A moment bootstrap for the pair-hopping model on the two-leg ladder at n = 1

Spin-½ electrons move on an infinite one-dimensional lattice with sites A and B in each cell. Each cell's bonds, with the far end's cell offset in brackets, are of two types:
  α (legs): A–A(1), B–B(1), with t = 1, W = 1
  β (rungs): A–B, with t = 0.5, W = 0.25
Each site has three bonds.

  H = Σ_bonds [−t T_ij − W P_ij] + Σ_sites (U/2) q_i²,

with T_ij = Σ_σ (c†_iσ c_jσ + h.c.), q_i = n_i − 1 and P_ij = c†_i↑ c†_i↓ c_j↓ c_j↑ + h.c. Here U = 4. There is n = 1 electron per site, and e is the ground-state energy per site. Which families of operators raise the lower bound on e most?

Bounds on e are rounded outwards (lower ones down, upper ones up), and a tiny safety margin can shift even round values. Gaps and percentages come from the rounded bounds.

For any operators O_a, the matrix ⟨O_a† O_b⟩ is positive semidefinite. The expectation values (moments) of a ground state averaged over the symmetries of H, particle–hole included, obey this. So the least energy of all symmetric moments that do, and that have the given density, is a lower bound, which a sum of squares certifies. Sites are named by position, so B1 is site B of cell 1. The equation of motion
  [c↑(A1), H] = −[c↑(A0) + c↑(A2)] + 4(n↓(A1) − ½) c↑(A1) − 0.5 c↑(B1) − c†↓(A1) [c↓(A0) c↑(A0) + c↓(A2) c↑(A2)] − 0.25 c†↓(A1) c↓(B1) c↑(B1)
suggests which O to try.

Positive density matrices on single bonds, kept throughout, give e ≥ −2.1005. At that optimum the amplitudes g = ⟨c†_i↑ c_j↑⟩ around a site have Σg² = 3 × 0.4925² ≈ 0.728, above Pauli's limit ⟨n↑⟩(1 − ⟨n↑⟩) = 0.500 × 0.500 ≈ 0.250. Operators are taken from windows: those of radius 0 to 5, counted in bonds, around the site A0 hold 1, 4, 8, 12, 16 and 20 sites. Taking as O every c_i and c†_i in the largest window gives −1.2333. That optimum has Σg² = 2 × 0.307² + 0.098² ≈ 0.198. The site is empty, spin up, spin down or doubly occupied with probabilities 0.0526, 0.4474, 0.4474 and 0.0526, for which Cauchy–Schwarz allows 0.4474(√0.0526 + √0.0526)² ≈ 0.094, so no state has these moments. Adding b_iσ = (2n_i,−σ − 1)c_iσ gives −0.9833. With windows of radius 0, 1, 2, 3 and 5 this bound is −2.1005, −1.1251, −1.0306, −1.0001 and −0.9833.

Upper bounds come from trial states. Uncorrelated sites, filled at random so as to minimize just the on-site terms, have energy 0. A Hartree–Fock state in a doubled cell (local spins up to 0.33, hardly any net spin) gives e ≤ −0.6167. Matrix-product states of bond dimension 16, 40 and 100 give e ≤ −0.6715, −0.6868 and −0.6942. A gap is the distance from a lower bound to −0.6942, relative to the energy 0.6942 gained over the uncorrelated sites.

Each round now tries every remaining family and keeps the best. One-site operators fill the window of radius 5, and the others that of radius 4, which has 21 bonds. Here a pair i, j is a bond; a triple i, j, k is any three connected sites; l is two bonds from i; S is the spin. Adjoints and all spin components are included. The 4-site ρ is the density matrix of the sites A0 B0 A1 B1. A ground state also has ⟨[H, O]⟩ = 0, which is tried for number-conserving O of low degree whose equation needs no new moments. Each entry is the rise of the rounded lower bound, in percent of the distance 0.2891 from −0.9833 to the upper bound, and 0 stands for anything under 0.05.
family | new moments at first | round 1 | round 2 | round 3 | round 4 | round 5 | round 6
{n_i, n_i², S_i, c†_i c_j} | 182 | 27.0 | 4.3 | 3.2 | 0.1 | 0 | 0.1
{c_i c_i, c_i c_j} | 72 | 37.2 | 2.8 | 3.1 | 0.6 | 0.4 | kept
q_i c_j | 89 | 40.8 | 10.2 | 6.7 | kept | kept | kept
S_i c_j | 126 | 33.2 | 13.5 | kept | kept | kept | kept
c†_i c_j c_j | 88 | 59.6 | kept | kept | kept | kept | kept
S_i S_j | 76 | 0 | 0 | 0 | 0 | 0 | 0
q_i q_j | 28 | 0 | 0 | 0 | 0 | 0 | 0
q_i b_j | 89 | 25.2 | 5.7 | 4.5 | 0.2 | 0.2 | 0.2
c_i c_j c_k | 189 | 0 | 0 | 0 | 0.1 | 0 | 0
c†_i c_l | 156 | 0 | 0 | 0 | 0 | 0 | 0
S_i c_l | 186 | 4.3 | 7.5 | 3.5 | 2.8 | kept | kept
4-site ρ | 160 | 15.5 | 1.8 | 2.7 | 0.6 | 0.1 | 0
⟨[H, O]⟩ = 0 | 0 | no equations | no equations | 0.3 | 0.1 | 0 | 0
Most of what {c_i c_i, c_i c_j} offered in round 1 is also supplied by c†_i c_j c_j. Most of what q_i c_j offered in round 1 is also supplied by c†_i c_j c_j.

In the ladder each row adds to those above it. The last columns are some uncertified means at one optimum. Sums and limits use their unrounded values.
added | moments | largest matrix | seconds for this solve alone | lower bound | gap | q_i² | T_ij on α | P_ij on α | T_ij on β | S_i·S_j on β | Σg² | its Cauchy–Schwarz limit
bonds only | 13 | 4 | <0.1 | −2.1005 | 203% | 0.414 | 1.970 | 0.414 | 1.970 | −0.440 | 0.728 | 0.243
c_i | 21 | 20 | <0.1 | −1.2333 | 78% | 0.105 | 1.228 | 0.105 | 0.391 | −0.309 | 0.198 | 0.094
b_i | 39 | 40 | <0.1 | −0.9833 | 42% | 0.304 | 1.169 | 0.304 | 0.322 | −0.194 | 0.177 | 0.212
c†_i c_j c_j | 127 | 82 | 0.1 | −0.8110 | 17% | 0.234 | 1.066 | 0.130 | 0.306 | −0.202 | 0.148 | 0.179
S_i c_j | 311 | 124 | 0.3 | −0.7720 | 11% | 0.260 | 1.070 | 0.147 | 0.271 | −0.077 | 0.148 | 0.193
q_i c_j | 508 | 166 | 0.8 | −0.7526 | 8.4% | 0.253 | 1.069 | 0.119 | 0.272 | −0.084 | 0.147 | 0.189
S_i c_l | 953 | 218 | 4 | −0.7444 | 7.2% | 0.256 | 1.070 | 0.120 | 0.254 | −0.041 | 0.147 | 0.190
{c_i c_i, c_i c_j} | 1019 | 218 | 3 | −0.7431 | 7.0% | 0.255 | 1.070 | 0.117 | 0.253 | −0.042 | 0.147 | 0.190
q_i b_j | 1338 | 260 | 6 | −0.7424 | 6.9% | 0.255 | 1.070 | 0.117 | 0.253 | −0.042 | 0.147 | 0.190
all the others at once | 2167 | 260 | 13 | −0.7408 | 6.7% | 0.255 | 1.069 | 0.117 | 0.255 | −0.041 | 0.147 | 0.190
A spin with three neighbours has Σ_j S_i·S_j ≥ −1.25. In the row 'c†_i c_j c_j', a site holds a spin with probability 0.766, which allows −0.958, yet the sum is −0.970. The later rows respect this to 0.01.

From the bound −0.7424 after round 6, leaving out c_i costs 0.1279; b_i costs 0.0419; c†_i c_j c_j costs 0.0303; S_i c_j costs 0.0176; S_i c_l costs 0.0080; q_i c_j costs 0.0037; {c_i c_i, c_i c_j} costs 0.0013; q_i b_j costs 0.0007.

The gap 0.0466 of the best bound splits among the terms of H by the difference of their uncertified means:
term | coefficient per site | mean in the bound | in the best trial state | part of the gap
q_i² | 2 | 0.2550 | 0.2527 | −0.005
T_ij on α bonds | −1 | 1.0686 | 1.0351 | 0.034
P_ij on α bonds | −1 | 0.1166 | 0.1070 | 0.010
T_ij on β bonds | −0.25 | 0.2547 | 0.2255 | 0.007
P_ij on β bonds | −0.125 | 0.0157 | 0.0091 | 0.001

Result: −0.7408 ≤ e ≤ −0.6942, a gap of 6.7%. The best mean-field energy found, −0.6167, is too high by 0.0775 to 0.1241.